Li₃Be¹²⁺ as an even chain, lowest π state: a lower bound from the local energy of a combination of Slater functions

An electron moves around these fixed nuclei, with positions (x, y, z) in bohr:
  1: charge 4 at (0, 0, −2.68)
  2: charge 3 at (0, 0, −0.28)
  3: charge 3 at (0, 0, 2.12)
  4: charge 3 at (0, 0, 4.52)
E is the lowest level that is odd in x. In atomic units, without the constant repulsion between the nuclei, H = −∇²/2 + V, where V is the sum over the nuclei of −(charge)/(distance from the nucleus). The lowest such state is χ = x times a positive function, as it has no nodes beyond those that its symmetry forces. Since ∇²χ = 0, ∇²(χf) = χΔf, where Δf = ∇²f + 2∇χ·∇f/χ.
A variational calculation with many Gaussians gives E ≈ −4.519 (computed). The task is to prove a lower bound without a basis set.

Terms that are alike share a coefficient, and are written as sums:
  Σ is over all the nuclei
  Σ_A is over nucleus 1
  Σ_B is over nucleus 2
  Σ_C is over nucleus 3
  Σ_D is over nucleus 4
  Σ_K is over the pair (1, 2), 2.4 apart
  Σ_L is over the pair (2, 3), 2.4 apart
  Σ_M is over the pair (3, 4), 2.4 apart
Inside a sum, a is the electron's distance from the first nucleus and b from the second. So |∇a| = 1 and Δa = 4/a, and c = ∇a·∇b is the cosine of the angle between the directions to the two nuclei. Also r² = x² + y² + z².

For a positive function P, which may have cusps but no kink across a surface, the local energy of φ = χP is
  W = Hφ/φ = V − ΔP/(2P).
For any state ψ of this symmetry, integration by parts gives ⟨ψ|H − W|ψ⟩ = ∫|∇ψ − ψ∇φ/φ|²/2 ≥ 0, so E ≥ inf W (Barta's inequality). If P is a linear combination of fixed functions, W ≥ a given bound is one linear constraint on the coefficients for each point, so the best bound comes from linear programs, and needs no integrals. Only a few constraints are active. Adding a multiple of f to P changes W at the rate ((V − W)f − Δf/2)/P. The sum of these rates, weighted by the active constraints' Lagrange multipliers, is the rate at which the best bound starts to change, so it gives the coefficient's sign. The exception is an f that outgrows P far away, as a negative coefficient would then make P negative. Limits are for ε → 0⁺. Where W diverges, the constraint is that its leading coefficient is not negative, and the rates are those of that coefficient. The rates use the printed coefficients. Multipliers and optimized values are only computed. The multipliers add up to 1, apart from those where W diverges, and negligible ones are left out. “Proved” means that P > 0 and W ≥ the bound were verified for all configurations by interval arithmetic on boxes, with 1/r as a coordinate far away, and with each pole bounded through its coefficient. Proved bounds are rounded down, and the gaps and their percentages come from the bounds and E as printed.

Far away, W tends to −k²/2 if P falls off as exp(−kr), so the bound can only approach E if k ≤ √(−2E) ≈ 3.01. Start with equal orbitals on all the nuclei, P = Σ(exp(−2.8a)). At a nucleus, W has a pole with coefficient 5.6/P minus the charge. For one nucleus of each kind:
  nucleus 1: P ≈ 1.001, coefficient 1.594
  nucleus 2: P ≈ 1.002, coefficient 2.589
  nucleus 3: P ≈ 1.002, coefficient 2.589
  nucleus 4: P ≈ 1.001, coefficient 2.594
No pole is negative, and E ≥ −6.43 is proved, which leaves a gap of 1.9 to the computed E. W is lowest at (0, 0, −1.5), 1.2 from nuclei 1 and 2, which is constraint (1).

Each new term comes from a scan of simple ones, with exponents and constants sized from the variational calculation. Every candidate in turn is added, with all the coefficients roughly optimized, and is set aside if that fails or makes them very large. One of the rest is picked by how close its bound comes to the computed E, with a penalty for a long formula. The other candidates shown are sampled afterwards, favouring those that gain, but leaving out any that beat it or nearly tie. Pairs of the candidates shown are tried too, though some may be skipped. A pair is kept only if it looks clearly better than those tried that include the term picked and have no tiny coefficient. The search also tries dropping a term that it added earlier. These tries are reported only when they are adopted.

Round 1. About 110 candidates are tried for a term βf, including these:
  f = Σ_K(b² exp(−2.8a)), Δf = Σ_K((10 − 11.2b²/a + 7.84b² − 11.2bc) exp(−2.8a)). It outgrows P far away, so β ≥ 0.
  f = Σ_L(exp(−2.8a)/(3 + b)), Δf = Σ_L((−11.2/(a(3 + b)) + 7.84/(3 + b) − 4/(b(3 + b)²) + 5.6c/(3 + b)² + 2/(3 + b)³) exp(−2.8a)).
  f = Σ_K(exp(−2.8a)/(1 + b)), Δf = Σ_K((−11.2/(a(1 + b)) + 7.84/(1 + b) − 4/(b(1 + b)²) + 5.6c/(1 + b)² + 2/(1 + b)³) exp(−2.8a)).
  f = Σ_M((a + b) exp(−1.4a − 1.4b)), Δf = Σ_M((4/a − 5.6(a + b)/a + 4/b − 5.6(a + b)/b − 5.6(1 + c) + 3.92(1 + c)(a + b)) exp(−1.4a − 1.4b)). It outgrows P far away, so β ≥ 0.
  f = Σ_B(a² exp(−2.8a)), Δf = Σ_B((10 − 22.4a + 7.84a²) exp(−2.8a)). It outgrows P far away, so β ≥ 0.
  f = Σ_L(a² exp(−2.8b)), Δf = Σ_L((10 − 11.2a²/b + 7.84a² − 11.2ac) exp(−2.8b)). It outgrows P far away, so β ≥ 0.
  f = Σ_K((a − b)² exp(−1.4a − 1.4b)), Δf = Σ_K((8(a − b)/a − 5.6(a − b)²/a − 8(a − b)/b − 5.6(a − b)²/b + 4(1 − c) + 3.92(1 + c)(a − b)²) exp(−1.4a − 1.4b)).
With all the coefficients optimized again:
  f | rate at (1) | best β | bound
  Σ_K(b² exp(−2.8a)) | −6.2 | no gain (meaning under about 1% of what is left to gain)
  Σ_L(exp(−2.8a)/(3 + b)) | −0.032 | −1.2 | −6.39
  Σ_K(exp(−2.8a)/(1 + b)) | 0.44 | 0.62 | −6.20
  Σ_M((a + b) exp(−1.4a − 1.4b)) | −0.00056 | no gain
  Σ_B(a² exp(−2.8a)) | 0.81 | 1.8 | −6.03
  Σ_L(a² exp(−2.8b)) | −0.0016 | no gain
  Σ_K((a − b)² exp(−1.4a − 1.4b)) | −2.0 | −1.8 | −6.06
Keep Σ_B(a² exp(−2.8a)), so that P = Σ(exp(−2.8a)) + β Σ_B(a² exp(−2.8a)).
With β = 2, E ≥ −6.04 is proved, which leaves a gap of 1.5.
At the optimum, the active constraint is:
  (1) (0, 0, −1.71), 0.97 from nucleus 1: multiplier 1

Round 2. About 110 candidates are tried for a term γf, including these:
  f = Σ_C(exp(−2.8a)/(3 + a)), Δf = Σ_C((−11.2/(a(3 + a)) + 7.84/(3 + a) − 4/(a(3 + a)²) + 5.6/(3 + a)² + 2/(3 + a)³) exp(−2.8a)).
  f = Σ_K((a − b)² exp(−1.4a − 1.4b)).
  f = Σ_L((a² − b²) exp(−4a)), Δf = Σ_L((−32a + 16b²/a + 16a² − 16b² + 16bc) exp(−4a)).
  f = z exp(−4√(1 + r²)), Δf = (16r²z/(1 + r²) + 4r²z/((1 + r²)√(1 + r²)) − 28z/√(1 + r²)) exp(−4√(1 + r²)).
With all the coefficients optimized again:
  f | rate at (1) | best γ | bound
  Σ_C(exp(−2.8a)/(3 + a)) | −0.000087 | no gain
  Σ_K((a − b)² exp(−1.4a − 1.4b)) | −0.58 | −1.4 | −5.77
  Σ_L((a² − b²) exp(−4a)) | 0.61 | 0.056 | −6.00
  z exp(−4√(1 + r²)) | 0.0043 | 17 | −5.95
Keep Σ_K((a − b)² exp(−1.4a − 1.4b)), so that P = Σ(exp(−2.8a)) + β Σ_B(a² exp(−2.8a)) + γ Σ_K((a − b)² exp(−1.4a − 1.4b)).
With γ = −1 and β = 0.7, E ≥ −5.77 is proved, which leaves a gap of 1.3.

Round 3. So far k = 2.8. Try other values in P = Σ(exp(−ka)) + β Σ_B(a² exp(−ka)) + γ Σ_K((a − b)² exp(−0.5ka − 0.5kb)), optimizing the coefficients for each:
  k = 2.1: −5.63
  k = 2.4: −5.61
  k = 2.6: −5.63
  k = 2.8: −5.77
  k = 3: −6.01
Keep k = 2.4, so that P = Σ(exp(−2.4a)) + β Σ_B(a² exp(−2.4a)) + γ Σ_K((a − b)² exp(−1.2a − 1.2b)).
With γ = −0.5 and β = 0.8, E ≥ −5.62 is proved, which leaves a gap of 1.1.

Round 4. About 110 candidates are tried for a term δf, including these:
  f = Σ_D(a exp(−2.4a)), Δf = Σ_D((4/a − 14.4 + 5.76a) exp(−2.4a)).
  f = Σ_L(exp(−1.2a − 1.2b)/(a + b)), Δf = Σ_L((−4.8/(a(a + b)) − 4.8/(b(a + b)) + 2.88(1 + c)/(a + b) − 4/(a(a + b)²) − 4/(b(a + b)²) + 4.8(1 + c)/(a + b)² + 4(1 + c)/(a + b)³) exp(−1.2a − 1.2b)).
  f = Σ_L((a − b)² exp(−1.2a − 1.2b)), Δf = Σ_L((8(a − b)/a − 4.8(a − b)²/a − 8(a − b)/b − 4.8(a − b)²/b + 4(1 − c) + 2.88(1 + c)(a − b)²) exp(−1.2a − 1.2b)).
  f = Σ_M(a² exp(−2.4b)), Δf = Σ_M((10 − 9.6a²/b + 5.76a² − 9.6ac) exp(−2.4b)).
  f = Σ_L(exp(−1.2a − 2.4b)), Δf = Σ_L((−4.8/a − 9.6/b + 1.44(5 + 4c)) exp(−1.2a − 2.4b)).
  f = z² exp(−2.4√(1 + r²))/(1 + r²), Δf = (2/(1 + r²) − 21.6z²/((1 + r²)√(1 + r²)) − 18z²/(1 + r²)² + 5.76r²z²/(1 + r²)² + 12r²z²/((1 + r²)²√(1 + r²)) + 8r²z²/(1 + r²)³) exp(−2.4√(1 + r²)).
With all the coefficients optimized again:
  f | best δ | bound
  Σ_D(a exp(−2.4a)) | no gain
  Σ_L(exp(−1.2a − 1.2b)/(a + b)) | 0.45 | −5.39
  Σ_L((a − b)² exp(−1.2a − 1.2b)) | −1.3 | −5.30
  Σ_M(a² exp(−2.4b)) | no gain
  Σ_L(exp(−1.2a − 2.4b)) | 0.75 | −5.40
  z² exp(−2.4√(1 + r²))/(1 + r²) | 0.36 | −5.39
Keep Σ_L((a − b)² exp(−1.2a − 1.2b)), so that P = Σ(exp(−2.4a)) + β Σ_B(a² exp(−2.4a)) + γ Σ_K((a − b)² exp(−1.2a − 1.2b)) + δ Σ_L((a − b)² exp(−1.2a − 1.2b)).
With δ = −1.3, γ = −0.27 and β = 0.06, E ≥ −5.31 is proved, which leaves a gap of 0.79.
At the optimum, the active constraints are:
  (1) (0, 0, 3.27), 1.2 from nucleus 3: multiplier 0.9
  (2) (0.9, 0, 0), 0.94 from nucleus 2: multiplier 0.07
  (3) (0, 0, −1.6), 1.1 from nucleus 1: multiplier 0.03

Round 5. The term Σ_B(a² exp(−2.4a)) now adds little, as the others alone can reach −5.31.
Drop it, so that P = Σ(exp(−2.4a)) + γ Σ_K((a − b)² exp(−1.2a − 1.2b)) + δ Σ_L((a − b)² exp(−1.2a − 1.2b)).
With δ = −1.2 and γ = −0.26, E ≥ −5.33 is proved, which leaves a gap of 0.81.
At the optimum, the active constraints are:
  (1) (0, 0, 3.27), 1.2 from nucleus 3: multiplier 0.86
  (2) (1.3, 0, −0.3), 1.3 from nucleus 2: multiplier 0.11
  (3) (0, 0, −1.6), 1.1 from nucleus 1: multiplier 0.03

Round 6. About 110 candidates are tried for a term βf, including these:
  f = Σ_L(b² exp(−2.4a)), Δf = Σ_L((10 − 9.6b²/a + 5.76b² − 9.6bc) exp(−2.4a)). It outgrows P far away, so β ≥ 0.
  f = Σ_K((a + b) exp(−1.2a − 1.2b)), Δf = Σ_K((4/a − 4.8(a + b)/a + 4/b − 4.8(a + b)/b − 4.8(1 + c) + 2.88(1 + c)(a + b)) exp(−1.2a − 1.2b)). It outgrows P far away, so β ≥ 0.
  f = Σ_C(exp(−2.4a)), Δf = Σ_C((5.76 − 9.6/a) exp(−2.4a)).
  f = Σ_L(exp(−0.48a − 1.92b)), Δf = Σ_L((−1.92/a − 7.68/b + 0.2304(17 + 8c)) exp(−0.48a − 1.92b)).
  f = Σ_A(exp(−2.4a)/(3 + a)), Δf = Σ_A((−9.6/(a(3 + a)) + 5.76/(3 + a) − 4/(a(3 + a)²) + 4.8/(3 + a)² + 2/(3 + a)³) exp(−2.4a)).
  f = Σ_M((a − b) exp(−2.4a)), Δf = Σ_M((4/a − 4/b − 14.4 + 9.6b/a + 5.76a − 5.76b + 4.8c) exp(−2.4a)).
With all the coefficients optimized again:
  f | rates at (1), (2), (3) | weighted sum | best β | bound
  Σ_L(b² exp(−2.4a)) | −0.0070, 12, −1.5 | 1.3 | no gain
  Σ_K((a + b) exp(−1.2a − 1.2b)) | −0.0031, 1.1, 0.93 | 0.15 | 0.31 | −5.29
  Σ_C(exp(−2.4a)) | 0.053, −0.077, −0.0047 | 0.037 | no gain
  Σ_L(exp(−0.48a − 1.92b)) | −0.11, −0.052, −0.013 | −0.10 | −0.30 | −5.28
  Σ_A(exp(−2.4a)/(3 + a)) | −0.0000028, −0.018, −0.11 | −0.0053 | −1.6 | −5.30
  Σ_M((a − b) exp(−2.4a)) | 3.3, 0.16, 0.011 | 2.9 | 0.14 | −5.10
Keep Σ_M((a − b) exp(−2.4a)), so that P = Σ(exp(−2.4a)) + γ Σ_K((a − b)² exp(−1.2a − 1.2b)) + δ Σ_L((a − b)² exp(−1.2a − 1.2b)) + β Σ_M((a − b) exp(−2.4a)).
With β = 0.1, δ = −0.5 and γ = −0.6, E ≥ −5.11 is proved, which leaves a gap of 0.59.

Round 7. About 110 candidates are tried for a term ηf, including these:
  f = exp(−2.4√(1 + r²)), Δf = (5.76r²/(1 + r²) + 2.4r²/((1 + r²)√(1 + r²)) − 12/√(1 + r²)) exp(−2.4√(1 + r²)).
  f = Σ_B(exp(−2.4a)/(3 + a)), Δf = Σ_B((−9.6/(a(3 + a)) + 5.76/(3 + a) − 4/(a(3 + a)²) + 4.8/(3 + a)² + 2/(3 + a)³) exp(−2.4a)).
  f = Σ_M(ab exp(−1.2a − 1.2b)), Δf = Σ_M((4a/b + 4b/a − 2.4a(3 + c) − 2.4b(3 + c) + 2c + 2.88ab(1 + c)) exp(−1.2a − 1.2b)). It outgrows P far away, so η ≥ 0.
  f = Σ_D(a³ exp(−2.4a)), Δf = Σ_D((18a − 24a² + 5.76a³) exp(−2.4a)). It outgrows P far away, so η ≥ 0.
  f = Σ_K((a − b) exp(−2.4a)), Δf = Σ_K((4/a − 4/b − 14.4 + 9.6b/a + 5.76a − 5.76b + 4.8c) exp(−2.4a)).
  f = Σ_M(exp(−0.48a − 1.92b)), Δf = Σ_M((−1.92/a − 7.68/b + 0.2304(17 + 8c)) exp(−0.48a − 1.92b)).
With all the coefficients optimized again:
  f | best η | bound
  exp(−2.4√(1 + r²)) | 0.32 | −5.08
  Σ_B(exp(−2.4a)/(3 + a)) | −1.6 | −5.00
  Σ_M(ab exp(−1.2a − 1.2b)) | no gain
  Σ_D(a³ exp(−2.4a)) | no gain
  Σ_K((a − b) exp(−2.4a)) | 0.18 | −5.03
  Σ_M(exp(−0.48a − 1.92b)) | no gain
Keep Σ_B(exp(−2.4a)/(3 + a)), so that P = Σ(exp(−2.4a)) + γ Σ_K((a − b)² exp(−1.2a − 1.2b)) + δ Σ_L((a − b)² exp(−1.2a − 1.2b)) + β Σ_M((a − b) exp(−2.4a)) + η Σ_B(exp(−2.4a)/(3 + a)).
With η = −1.6, β = 0.15, δ = −0.4 and γ = −0.42, E ≥ −5.02 is proved, which leaves a gap of 0.50.
The search went further, but those steps are left out, as each gained little or was not proved.

In all, P = Σ(exp(−2.4a)) − 0.42 Σ_K((a − b)² exp(−1.2a − 1.2b)) − 0.4 Σ_L((a − b)² exp(−1.2a − 1.2b)) + 0.15 Σ_M((a − b) exp(−2.4a)) − 1.6 Σ_B(exp(−2.4a)/(3 + a))
gives E ≥ −5.02. The gap is 11% of the binding energy, −E.